Lowest level of a quantum-well structure with 250 meV barriers

In this cross-section the outer rectangles reach to infinity. The inner columns are 3, 4 and 3 nm wide, and the inner rows, from the top, 5 and 8 nm high.

  1    2   [3]  [4]   5
  6   [7]  [8]  [9]  10
[11] [12] [13] [14]  15
 16   17  [18]  19   20

Brackets mark the well material, with V = 0 and effective mass m = 0.067. Elsewhere V = 250 meV and m = 0.092. Bound the lowest level E of −∇·c∇ + V in the plane, where c = (38.1/m) meV·nm², and its binding energy below the continuum of the quantum wells. Where is the coarse lower bound's slack?

Bounds, including those on the binding energy, are rounded outwards (lower ones down, upper ones up). Gaps and binding energies come from the printed bounds.

In meV and nm, c = 568.7 in the well and 414.1 outside. Motion along any one column or row costs at least that line's one-dimensional lowest level ε.

line | well widths | ε ≥
column 1, 6, 11, 16 | 8 nm | 41.9
column 2, 7, 12, 17 | 13 nm | 20.4
column 3, 8, 13, 18 | unbounded | 0
column 4, 9, 14, 19 | unbounded | 0
column 5, 10, 15, 20 | no well | 250
row 1, 2, 3, 4, 5 | 7 nm | 50.1
row 6, 7, 8, 9, 10 | 10 nm | 30.5
row 11, 12, 13, 14, 15 | unbounded | 0
row 16, 17, 18, 19, 20 | 4 nm | 96.2

The outermost lines put the continuum's edge between 41.9496 and 41.9497. With ε as the potential along the other axis, and the smaller c throughout, the adiabatic bound is E ≥ 24.0 by columns and 20.1 by rows. Hard walls around an 8 nm strip give E ≤ 568.7×π²/64 ≤ 87.8, too high to show binding.

Hersch's method gives each shared border its own number p, and adds p∫ψ² over that border to the energy on one side and −p∫ψ² on the other, which changes nothing in total. Each rectangle then separates into intervals with these Robin coefficients at their ends (c∂ψ/∂n + pψ = 0), and E is at least the lowest rectangle's level. The table gives each interval's two coefficients and its ground state, with rounded constants and coordinates measured within the rectangle, and adds up the exact levels, each rounded down.

rectangle | x ends: ground state | y ends: ground state | level ≥
1 | (open, −266): exp(0.642x) | (−134, open): exp(−0.324y) | 250 − 170.9 − 43.4 = 35.7
2 | (266, −228): sinh(0.547x + 1.3) | (−194, open): exp(−0.468y) | 250 − 124.1 − 90.9 = 35.0
3 | (228, 42): cos(0.295x − 0.94) | (−92, open): exp(−0.162y) | 49.5 − 14.9 = 34.6
4 | (−42, 294): sin(0.273(3−x) + 0.49) | (−66, open): exp(−0.116y) | 42.5 − 7.7 = 34.8
5 | (−294, open): exp(−0.710x) | (−46, open): exp(−0.111y) | 250 − 208.8 − 5.2 = 36.0
6 | (open, −186): exp(0.449x) | (−232, 134): cosh(0.561(5−y) + 0.66) | 250 − 83.6 − 130.5 = 35.9
7 | (186, −42): cos(0.219x − 0.98) | (−52, 194): sin(0.115(5−y) + 0.32) | 27.1 + 7.4 = 34.5
8 | (42, 70): cos(0.214x − 0.33) | (−22, 92): cos(0.123y + 0.30) | 25.9 + 8.6 = 34.5
9 | (−70, 302): sin(0.223(3−x) + 0.40) | (−16, 66): cos(0.112y + 0.25) | 28.2 + 7.0 = 35.2
10 | (−302, open): exp(−0.729x) | (−12, 46): cos(0.108y + 0.26) | 250 − 220.3 + 4.7 = 34.4
11 | (open, −52): exp(0.0914x) | (296, 232): sin(0.263y + 0.47) | −4.8 + 39.2 = 34.4
12 | (52, −8): cos(0.151x − 0.55) | (240, 52): sin(0.196y + 0.44) | 12.9 + 21.9 = 34.8
13 | (8, 86): cos(0.188x − 0.075) | (154, 22): sin(0.160y + 0.53) | 20.1 + 14.4 = 34.5
14 | (−86, 306): sin(0.185(3−x) + 0.33) | (198, 16): sin(0.163y + 0.44) | 19.3 + 15.1 = 34.4
15 | (−306, open): exp(−0.739x) | (206, 12): sin(0.175y + 0.34) | 250 − 226.2 + 12.6 = 36.4
16 | (open, −24): exp(0.0580x) | (open, −296): exp(0.715y) | 250 − 1.4 − 211.6 = 37.0
17 | (24, −158): cosh(0.429x + 0.14) | (open, −240): exp(0.580y) | 250 − 76.1 − 139.1 = 34.8
18 | (158, 222): cos(0.366x − 0.65) | (open, −154): exp(0.271y) | 76.3 − 41.8 = 34.5
19 | (−222, 216): cosh(0.537(3−x) + 2.1) | (open, −198): exp(0.478y) | 250 − 119.3 − 94.7 = 36.0
20 | (−216, open): exp(−0.522x) | (open, −206): exp(0.497y) | 250 − 112.7 − 102.5 = 34.8

Hence E ≥ 34.4, set by rectangles 10, 11 and 14. Subdividing tightens this. Each row below uses the optimal p on its grid for the lower bound, and Rayleigh–Ritz with piecewise biquadratic functions for the upper one. Those end in exponential tails.

parts per inner side | per open side | numbers p | lower | upper | gap/binding | time
1 | 1 | 31 | 34.70 | 38.41 | 61% | 7 ms
2 | 2 | 142 | 35.59 | 36.12 | 8.8% | 30 ms
4 | 4 | 604 | 35.81 | 35.93 | 2.0% | 70 ms
8 | 8 | 2488 | 35.887 | 35.916 | 0.48% | 0.3 s
16 | 17 | 10676 | 35.9073 | 35.9144 | 0.12% | 2.3 s

It binds by 6.0352 to 6.0424 meV (the table divides by the first), where the adiabatic bound allows 18.0 and the certificate 7.6.

With undivided rectangles, the best p makes all 20 levels equal, and their Lagrange multipliers act as probabilities. On the best trial state the 20 inequalities have a total slack of 35.9144 − 34.70 ≈ 1.2. The shares, uncertified, are:

rectangle | multiplier | trial probability | slack
13 | 20.8% | 22.7% | 2.5%
11 | 23.9% | 21.9% | 13.3%
12 | 15.8% | 16.5% | 9.0%
8 | 11.8% | 11.6% | 6.3%
14 | 6.1% | 6.7% | 1.0%
7 | 5.9% | 5.3% | 9.7%
9 | 4.1% | 4.3% | 0.2%
3 | 4.0% | 3.6% | 3.7%
4 | 2.3% | 2.0% | 0.7%
18 | 1.6% | 1.6% | 2.7%
6 | 1.1% | 1.2% | 34.7%
16 | 0.6% | 0.5% | 0.4%
17 | 0.4% | 0.5% | 5.2%
2 | 0.4% | 0.4% | 7.8%
19 | 0.2% | 0.2% | 2.3%
the other five together | 1.0% | 1.0% | 0.5%